The saturation field of the spin-1 Heisenberg diamond chain with bonds between its nodes

Each cell n ∈ ℤ has spins aₙ, bₙ and cₙ of length 1 (ħ = 1), and

H = H₀ − h Sᶻ_total, with H₀ = Σₙ [aₙ·bₙ + aₙ·cₙ + bₙ·aₙ₊₁ + cₙ·aₙ₊₁ + bₙ·cₙ − 2 aₙ·aₙ₊₁].

Bracket h_sat, the least h at which the polarized state is a ground state.

Upper bounds are rounded up, after adding a tiny safety margin.

The polarized state has ⟨H₀⟩ = 5 × 1 − 2 × 1 = 3 per cell. A magnon (one spin lowered by a step) of momentum k costs an eigenvalue of h + T, where the Hermitian matrix T has

T_aa = −4 cos k, T_bb = −3, T_cc = −3, T_ab = 1 + e^(−ik), T_ac = 1 + e^(−ik), T_bc = 1.

With u = cos k, det(h + T) = (h − 4)(h² − 4uh − 2h + 4u − 4). This is h(h − 6)(h − 4) at k = 0 and (h − 2)(h + 4)(h − 4) at k = π. Over all k, the largest root in h occurs at k = 0. Below it a magnon lowers the energy, so h_sat ≥ h₁ = 6, where det(h + T) = −40(u − 1).

For each spin let ν = s − Sᶻ and β = S⁺/√(2s). Then, summing the quadratic form over sites, H = const + β†(h + T)β + V, with

V = Σₙ [ν(aₙ)ν(bₙ) + ν(aₙ)ν(cₙ) + ν(bₙ)ν(aₙ₊₁) + ν(cₙ)ν(aₙ₊₁) + ν(bₙ)ν(cₙ) − 2 ν(aₙ)ν(aₙ₊₁) + h ν(aₙ)(ν(aₙ) − 1)/2 + (h − 3) ν(bₙ)(ν(bₙ) − 1)/2 + (h − 3) ν(cₙ)(ν(cₙ) − 1)/2].

At h = 6, with |A|² = A†A, β†(h + T)β = Σₙ [(1/6) |a⁺ₙ + 3b⁺ₙ + c⁺ₙ + a⁺ₙ₊₁|² + (1/12) |a⁺ₙ + 4c⁺ₙ + a⁺ₙ₊₁|² + (5/4) |a⁺ₙ − a⁺ₙ₊₁|²]. Magnons attract through ν(aₙ)ν(aₙ₊₁), so h₁ might not suffice.

From above, H is the sum of the translates of

K = a₁·b₁ + a₁·c₁ + b₁·a₂ + c₁·a₂ + b₁·c₁ − 2 a₁·a₂ − h[(1/2) (aᶻ₁ + aᶻ₂) + bᶻ₁ + cᶻ₁],

whose polarized state lies below all its states with 1, 2, 3 and 4 magnons beyond h ≈ 6.00000, 5.414, 4.878 and 4.406 respectively (no larger number needs more than the highest of these), so h_sat ≤ 6.00001.

So 6 ≤ h_sat ≤ 6.00001, which is within 0.00001 of h₁.

With coupling g on aₙ·aₙ₊₁, the cluster c₁…b₃ confirms each h₁ as h_sat to 0.00001:

g | h₁ | reached at
each of −0.5, −1, −3, −4 and −6 | 6 | k = 0